One electron on the bare nuclei of C₄H₆O₂ (SMILES C=CCOC=O)

The 12 nuclei of C₄H₆O₂ are fixed by this idealized Z-matrix, in bohr and degrees:
C1
C2 C1 2.55
C3 C2 2.85 C1 125
O4 C3 2.7 C2 107 C1 125
C5 O4 2.55 C3 114 C2 180
O6 C5 2.3 O4 127 C3 0
H7 C1 2.05 C2 122 C3 0
H8 C1 2.05 C2 121 C3 180
H9 C2 2.05 C1 119 H7 180
H10 C3 2.05 C2 109 C1 −120
H11 C3 2.05 C2 111 C1 0
H12 C5 2.1 O4 109 C3 180
One nonrelativistic electron in ℝ³ has H = −½Δ − Σ Zᵢ/rᵢ in atomic units. We enclose the deepest levels of this ion, C₄H₆O₂⁴⁵⁺.

Bounds are rounded outwards (lower ones down, upper ones up). Percentages come from the printed numbers.

Near a nucleus Z, the other 11 attract by Φ + U₁ + U₂ + …, where the multipole Uₗ has the angular mean square (Mₗrˡ)²/(2l+1), so M₁ is the field. Its 1s level should be near e = −Z²/2 − Φ. Distances are shown rounded, but all sums use them unrounded.
C1: Φ = 6/2.55 + 6/4.79 + 8/6.58 + 6/8.83 + 8/9.70 + 2×1/2.05 + 1/3.97 + 1/6.08 + 1/5.05 + 1/10.3 ≈ 8.013, so e ≈ −26.013. The fields, 0.92 from C2, 0.26 from C3, 0.24 from H7, 0.24 from H8 and 7 more, combine to M₁ = 1.34; M₂ = 0.456 and M₃ = 0.212.
C2: Φ = 6/2.55 + 6/2.85 + 8/4.46 + 6/6.81 + 8/7.87 + 1/4.03 + 1/4.01 + 1/2.05 + 1/4.02 + 1/4.06 + 1/8.25 ≈ 9.750, so e ≈ −27.750. The fields, 0.92 from C1, 0.74 from C3, 0.40 from O4, 0.24 from H9 and 7 more, combine to M₁ = 0.898; M₂ = 0.530 and M₃ = 0.241.
C3: Φ = 6/4.79 + 6/2.85 + 8/2.7 + 6/4.40 + 8/5.07 + 1/5.30 + 1/6.65 + 1/4.18 + 2×1/2.05 + 1/6.21 ≈ 10.975, so e ≈ −28.975. The fields, 1.1 from O4, 0.74 from C2, 0.31 from O6, 0.31 from C5 and 7 more, combine to M₁ = 1.06; M₂ = 0.394 and M₃ = 0.272.
O4: Φ = 6/6.58 + 6/4.46 + 6/2.7 + 6/2.55 + 8/4.34 + 1/7.26 + 1/8.20 + 1/5.02 + 1/3.83 + 1/4.000 + 1/3.79 ≈ 9.908, so e ≈ −41.908. The fields, 0.92 from C5, 0.82 from C3, 0.42 from O6, 0.30 from C2 and 7 more, combine to M₁ = 1.37; M₂ = 0.545 and M₃ = 0.224.
C5: Φ = 6/8.83 + 6/6.81 + 6/4.40 + 8/2.55 + 8/2.3 + 1/9.17 + 1/10.6 + 1/7.46 + 1/4.89 + 1/5.01 + 1/2.1 ≈ 10.756, so e ≈ −28.756. The fields, 1.5 from O6, 1.2 from O4, 0.31 from C3, 0.23 from H12 and 7 more, combine to M₁ = 1.52; M₂ = 0.824 and M₃ = 0.426.
O6: Φ = 6/9.70 + 6/7.87 + 6/5.07 + 8/4.34 + 6/2.3 + 1/9.70 + 1/11.6 + 1/8.80 + 2×1/5.04 + 1/3.89 ≈ 7.973, so e ≈ −39.973. The fields, 1.1 from C5, 0.42 from O4, 0.23 from C3, 0.097 from C2 and 7 more, combine to M₁ = 1.91; M₂ = 0.574 and M₃ = 0.221.

Cutting space into disjoint balls and their exterior, with Neumann conditions, lowers every level. For a nucleus alone in a ball of radius d, the slopes of hydrogen's regular s and p solutions at Zd give floors, in units of Z²: O (d = 0.7) has its first two levels above −0.503×64 and −0.181×64; C (d = 0.9) has its first two levels above −0.504×36 and −0.183×36; H (d = 0.6) has no level under −2.557. In O4's ball the others attract by at most Σ Z/(distance − 0.7) ≈ 6/5.88 + 6/3.76 + 6/2 + 6/1.85 + 8/3.64 + 1/6.56 + 1/7.50 + 1/4.32 + 1/3.13 + 1/3.30 + 1/3.09, which rounds up to 12.6. The exterior's potential is harmonic, so it is lowest on some ball's surface. For each ball, here are that attraction, the floors under its first two levels, and the floor under the potential on its surface.
ball | others | first | second | surface
C1 | 10.9 | −29.1 | −17.5 | −17.6
C2 | 13.5 | −31.7 | −20.1 | −20.2
C3 | 15.4 | −33.6 | −22.0 | −22.1
O4 | 12.6 | −44.8 | −24.2 | −24.1
C5 | 15.8 | −34.0 | −22.4 | −22.5
O6 | 10.0 | −42.2 | −21.6 | −21.5
H11 (the worst H) | 13.9 | −16.5 | – | −15.6
So at most 6 levels lie under ρ = −24.2, set by O4's second level, and the ground energy is at least −44.8, against −1058 for the united atom.

With that count, Temple's lower bound lies about σ²/(−24.2 − e) under the energy of a trial function with variance σ². A plain 1s has σ² ≈ M₁²/Z² + 9M₂²/2Z⁴ + 45M₃²/Z⁶. The factor 1 + Σ Uₗ(1/(lZ²) + r/((l+1)Z)), over l ≤ L, cancels those multipoles and gains about 9M₁²/4Z⁴ + 15M₂²/2Z⁶ + 525M₃²/8Z⁸.
C1: σ² ≈ 1.34²/36 + 0.456²/288 + 0.212²/1037 ≈ 0.051, and with every remainder bounded it is at most 0.052, costing 0.052/1.81 = 0.029. Polarizing gains 0.0031 + 3.3×10⁻⁵ + 1.8×10⁻⁶, and leaves σ² ≤ 0.0013, 0.00018, 0.00012 for L = 1, 2, 3.
C2: σ² ≈ 0.898²/36 + 0.530²/288 + 0.241²/1037 ≈ 0.023, and with every remainder bounded it is at most 0.024, costing 0.024/3.55 = 0.0068. Polarizing gains 0.0014 + 4.5×10⁻⁵ + 2.3×10⁻⁶, and leaves σ² ≤ 0.0012, 0.00010, 2.8×10⁻⁵ for L = 1, 2, 3.
C3: σ² ≈ 1.06²/36 + 0.394²/288 + 0.272²/1037 ≈ 0.032, and with every remainder bounded it is at most 0.033, costing 0.033/4.78 = 0.0069. Polarizing gains 0.0020 + 2.5×10⁻⁵ + 2.9×10⁻⁶, and leaves σ² ≤ 0.00077, 0.00015, 5.3×10⁻⁵ for L = 1, 2, 3.
O4: σ² ≈ 1.37²/64 + 0.545²/910 + 0.224²/5825 ≈ 0.030, and with every remainder bounded it is at most 0.030, costing 0.030/17.7 = 0.0017. Polarizing gains 0.0010 + 8.5×10⁻⁶ + 2.0×10⁻⁷, and leaves σ² ≤ 0.00035, 2.0×10⁻⁵, 8.4×10⁻⁶ for L = 1, 2, 3.
C5: σ² ≈ 1.52²/36 + 0.824²/288 + 0.426²/1037 ≈ 0.067, and with every remainder bounded it is at most 0.068, costing 0.068/4.56 = 0.015. Polarizing gains 0.0040 + 0.00011 + 7.1×10⁻⁶, and leaves σ² ≤ 0.0029, 0.00046, 0.00020 for L = 1, 2, 3.
O6: σ² ≈ 1.91²/64 + 0.574²/910 + 0.221²/5825 ≈ 0.057, and with every remainder bounded it is at most 0.058, costing 0.058/15.8 = 0.0037. Polarizing gains 0.0020 + 9.4×10⁻⁶ + 1.9×10⁻⁷, and leaves σ² ≤ 0.00054, 4.5×10⁻⁵, 3.3×10⁻⁵ for L = 1, 2, 3.

Lehmann's method treats the 6 functions together: if (H−λ)(H−ρ) is negative on the span of m of them, m levels lie between λ and ρ. Terms between sites are bounded by Cauchy–Schwarz. This and Ritz's upper bounds take 0.8 s of interval arithmetic. The table has each level's enclosure without polarization, its widths before rounding as L grows, and the best enclosure.
level | near | L=0 | widths at L=1, 2, 3 | best | width/Φ
1 | O4 | [−41.9098, −41.9080] | 2×10⁻⁵, 1×10⁻⁶, 4×10⁻⁷ | [−41.9091051, −41.9091046] | 5×10⁻⁶%
2 | O6 | [−39.9763, −39.9725] | 3×10⁻⁵, 3×10⁻⁶, 2×10⁻⁶ | [−39.974579, −39.974576] | 4×10⁻⁵%
3 | C3 | [−28.9820, −28.9751] | 0.0002, 3×10⁻⁵, 1×10⁻⁵ | [−28.97714, −28.97712] | 0.0002%
4 | C5 | [−28.771, −28.756] | 0.0006, 0.0001, 4×10⁻⁵ | [−28.76027, −28.76021] | 0.0006%
5 | C2 | [−27.7566, −27.7499] | 0.0003, 3×10⁻⁵, 8×10⁻⁶ | [−27.751358, −27.751349] | 9×10⁻⁵%
6 | C1 | [−26.042, −26.013] | 0.0007, 9×10⁻⁵, 6×10⁻⁵ | [−26.01642, −26.01635] | 0.0009%

The O levels spread over at least 1.93, from O4 up to O6. The C levels spread over at least 2.96, from C3 up to C1. To more digits C5's e is in [−28.7560986, −28.7560985], so level 4 lies between 0.00411 and 0.00418 below it. The balls' −44.8 was 6.9% too low.